Jaynes–Cummings–Hubbard model on the rhombic chain at filling 1

Each site of the infinite rhombic chain (each hub A is linked to the next through two B sites in parallel) holds any number of photons a, and one two-level atom with lowering operator σ, so that n = a†a + σ†σ counts excitations. An A site (1/3 of all) has 4 neighbours, and a B site has 2 neighbours.
H = −Σ_⟨ij⟩ K_ij + Σ u_i, with K_ij = a_i†a_j + h.c. and u = −6σ†σ − 12(a†σ + σ†a).
Bound e, the lowest energy per site at mean density ⟨n⟩ = 1.

Bounds and percentage ranges are rounded outwards (lower ends down, upper ends up). Gaps and other percentages come from the printed numbers.

Anderson's bound writes H as a sum of overlapping cluster Hamiltonians h, each at least its lowest level. A chemical potential handles the density: replacing u by v = u + 10n shifts e by 10. Each h conserves N = Σ n, so small N can be diagonalized (levels at or near the minimum are rounded down, to certified floors). For the tail of large N, h is bounded by a sum of one-site floors, since ±K_ij ≤ n_i + n_j, and a tangent to the lower polariton, −3 − √(9 + 144n), gives u ≥ −49/4 − 4n.
A bond, from A to B, has h = −K₁₂ + ¼v₁ + ½v₂. For N = 0…5 the lowest levels are 0, −2.815, −4.2817, −3.788, −2.999, −2.033, and none is below −0.946 from there to N = 10. For whole n the floor is 0.5n − 3.0625 ≥ 0.49n − 3.0625 on A and 2n − 6.125 ≥ 0.49n − 6.125 on B, so h ≥ 0.49N − 9.1875, which is at least −3.7975 from N = 11 on. So e ≥ −10 + 4/3 × (−4.2817) ≥ −15.709.

Trial states bound e from above. The best Gutzwiller product of one-site states that was found has n = 1 on A, and n = 1 on B. On-site energy −15.369 and hopping 0 give e ≤ −15.369. Products of clusters of 2 and 1 sites, holding 1/4 of the bonds, give −15.401. A pair gas starts from n = 1 everywhere, each site in its lowest state, with energy −15.369. Exciting a bond to the normalized first-order correction to its two sites costs Δ = 10.54, with matrix element τ = 1.016. Let ψ be the square root of a distribution that excites disjoint bonds with weight y² each, y = 0.092. As ψ ≥ 0 and no off-diagonal element of H is positive, other hops can be dropped, and a bond that is excited with probability w adds at most w(Δ − 2τ/y). The monomer–dimer recursion gives w ≥ 0.008121. With 4/3 bonds per site that adds at most −0.125, so e ≤ −15.494. Matrix-product states of bond dimension 2, 4, 8 and 12 give −15.432, −15.498, −15.509 and −15.510.

In the table, a cluster's bonds first have equal weights within a class, each with its share of its ends. Then each u, n and bond gets its own weight. The chemical potential is optimized for every entry. Sectors up to the listed N (lower for a row's smaller clusters) are certified one by one, on symmetric states, which hold the lowest level by Perron–Frobenius. A star is all the bonds at one site. An asterisk means that the tail's floor is reached, so a higher N could do better. Gaps from the reweighted bounds to −15.510 are relative to T = 0.303, the size of the hopping energy in the matrix-product state.
clusters | sites | N ≤ | states in the largest sector | e ≥ (equal) | e ≥ (reweighted) | gap | seconds
bonds | 2 | 18 | 72 | −15.709 | −15.709 | 66% | 0.2
pairs of adjacent bonds | 3, 3 | 36 | 2629 | −15.616 | −15.589* | 26% | 8
4-rings | 4 | 22 | 7624 | −15.562 | −15.562 | 17% | 2
stars | 5, 3 | 34 | 88371 | −15.571 | −15.553* | 14% | 47

For the stars, leaving the weights of n, of u or of the bonds unoptimized gives −15.563, −15.570 or −15.553. With all weights free, also making equivalent sites agree on every P(n) up to n = 4 gives −15.548. Thus −15.548 ≤ e ≤ −15.510, and the Gutzwiller bound is too high by 46% to 60% of T.

With the hopping scaled by s, using reweighted bonds:
s | e ≥ | Gutzwiller e ≤
1/4 | −15.392 | −15.369
1/2 | −15.456 | −15.369
3/4 | −15.563 | −15.369
5/4 | −15.893 | −15.376
3/2 | −16.111 (limited by the tail) | −15.483
2 | −16.652 (limited by the tail) | −15.947
As e is concave in s, the true hopping energy at s = 1 is at least (−16.652 + 15.51)/1 = −1.142 and at most (−15.51 + 15.392)/0.75 < −0.157.